Casimir bounds for Mn₁₁ as an 11-site fragment of the honeycomb lattice

All 11 sites are Mn³⁺ (s = 2). H = Σ J Sᵢ·Sⱼ over 11 bonds (model values, cm⁻¹):
J = 12 on 1–2, 2–3, 3–4, 3–5, 4–6, 5–8, 6–7, 6–9, 8–9, 8–10, 10–11
Bound E₀, the lowest of its 4.9×10⁷ energies, by splitting H into solvable pieces.

Bounds, including those in the coupled state's steps, are rounded outwards (lower ones down, upper ones up). Gaps, the slack and its shares come from the printed numbers.

If H is a sum of pieces, E₀ is at least the sum of their lowest eigenvalues. S(A) sums the spins on the sites A, so S(A)² = Σ s(s+1) + 2Σ Sᵢ·Sⱼ. Two such spins of sizes a and b, coupled to c (written a ⊗ b → c), have S(A)·S(B) = [c(c+1) − a(a+1) − b(b+1)]/2. Images are under (1 11)(2 10)(3 8)(4 9).

Minimizing each bond, E₀ ≥ −11×12×2×(2 + 1) = −792. That would need S₃·S(2,4,5) = −3×6 = −18, below its minimum −14.

A star is a site with some of its neighbours. A linear program shares the couplings among stars:
  12 S₆·S(4,7,9) ≥ −12×2×(6 + 1) = −168
  12 S₂·S(1,3) ≥ −12×2×(4 + 1) = −120; likewise S₁₀·S(8,11)
  12 S₃·S(4,5) ≥ −12×2×(4 + 1) = −120; likewise S₈·S(5,9)
So E₀ ≥ −168 − 2×120 − 2×120 = −648.

Any state's mean energy bounds E₀ from above. A collinear state with 2, 4, 5, 7, 9, 10 down satisfies every bond and gives −11×48 = −528. In a coupled state Sᵢ acts as gᵢS(A) (projection theorem), with g = 1 at first. Joining A to B adds the energy K times the product S(A)·S(B), where K = Σ J gᵢgⱼ over the bonds between them:
  Align S(1,3) to 4: g = 1/2.
  Align S(4,7,9) to 6: g = 1/3.
  Align S(8,11) to 4: g = 1/2.
  S(1,3) with S₂, 4 ⊗ 2 → 2: product (6 − 20 − 6)/2 = −10, K = 2×12×(1/2) = 12, energy −120; g scales by (20 − 10)/6 = 5/3 and −2/3.
  S(4,7,9) with S₆, 6 ⊗ 2 → 4: product (20 − 42 − 6)/2 = −14, K = 3×12×(1/3) = 12, energy −168; g scales by (42 − 14)/20 = 7/5 and −2/5.
  S(4,6,7,9) with S₅, 4 ⊗ 2 → 6: product (42 − 20 − 6)/2 = 8, K = 0, energy 0; g scales by (20 + 8)/42 = 2/3 and 1/3.
  S(1,2,3) with S(4,5,6,7,9), 2 ⊗ 6 → 4: product (20 − 6 − 42)/2 = −14, K = 12×(14/45)×(5/6) + 12×(1/3)×(5/6) = 58/9, energy −812/9; g scales by (6 − 14)/20 = −2/5 and 7/5.
  S(1…7,9) with S₁₀, 4 ⊗ 2 → 6: product (42 − 20 − 6)/2 = 8, K = 0, energy 0; g scales by (20 + 8)/42 = 2/3 and 1/3.
  S(1…7,9,10) with S(8,11), 6 ⊗ 4 → 2: product (6 − 42 − 20)/2 = −28, K = 12×(14/45)×(1/2) + 12×(196/675)×(1/2) + 2×12×(1/3)×(1/2) = 1712/225, energy < −213.048.
So E₀ ≤ −120 − 168 − 812/9 − 213.048 < −591.27, with S = 2.

method | certified E₀ | relative gap to −616.04
11 bonds | ≥ −792.00 | 29%
+ 17 stars | ≥ −648.00 | 5.2%
+ mixtures of S(A)², S(B)², S(A)·S(B) on pairs, ≤ 6 connected sites, stars or bicliques (0.3 s) | ≥ −648.00 | 5.2%
SDP, ⟨O†O⟩ ≥ 0 for O linear in the spins (31 moments, <0.1 s) | ≥ −792.01 | 29%
SDP, O quadratic (827 moments, 0.8 s) | ≥ −617.90 | 0.30%
collinear | ≤ −528.00 | 14%
coupled | ≤ −591.27 | 4.0%
matrix-product state (80 multiplets kept, S = 2, 2 s) | ≤ −616.04 | 0

Uncertified ⟨Sᵢ·Sⱼ⟩, averaged over images, in the matrix-product state (coupled state in brackets): −5.33 (−4.83) on 1–2, −4.31 (−4.83) on 2–3, −4.60 (−3.85) on 3–4, −4.56 (−4.12) on 3–5, −4.48 (−4.67) on 4–6, −4.78 (−4.67) on 6–7. The last split's slack, −616.04 + 648 = 31.96, divides among its pieces by how far their means in that state (from unrounded correlations) exceed their minima:
piece | mean | minimum | share with images
12 S₃·S(4,5) | −109.9 | −120 | 63%
12 S₂·S(1,3) | −115.6 | −120 | 28%
12 S₆·S(4,7,9) | −164.9 | −168 | 10%
Rounding makes the shares total 101%.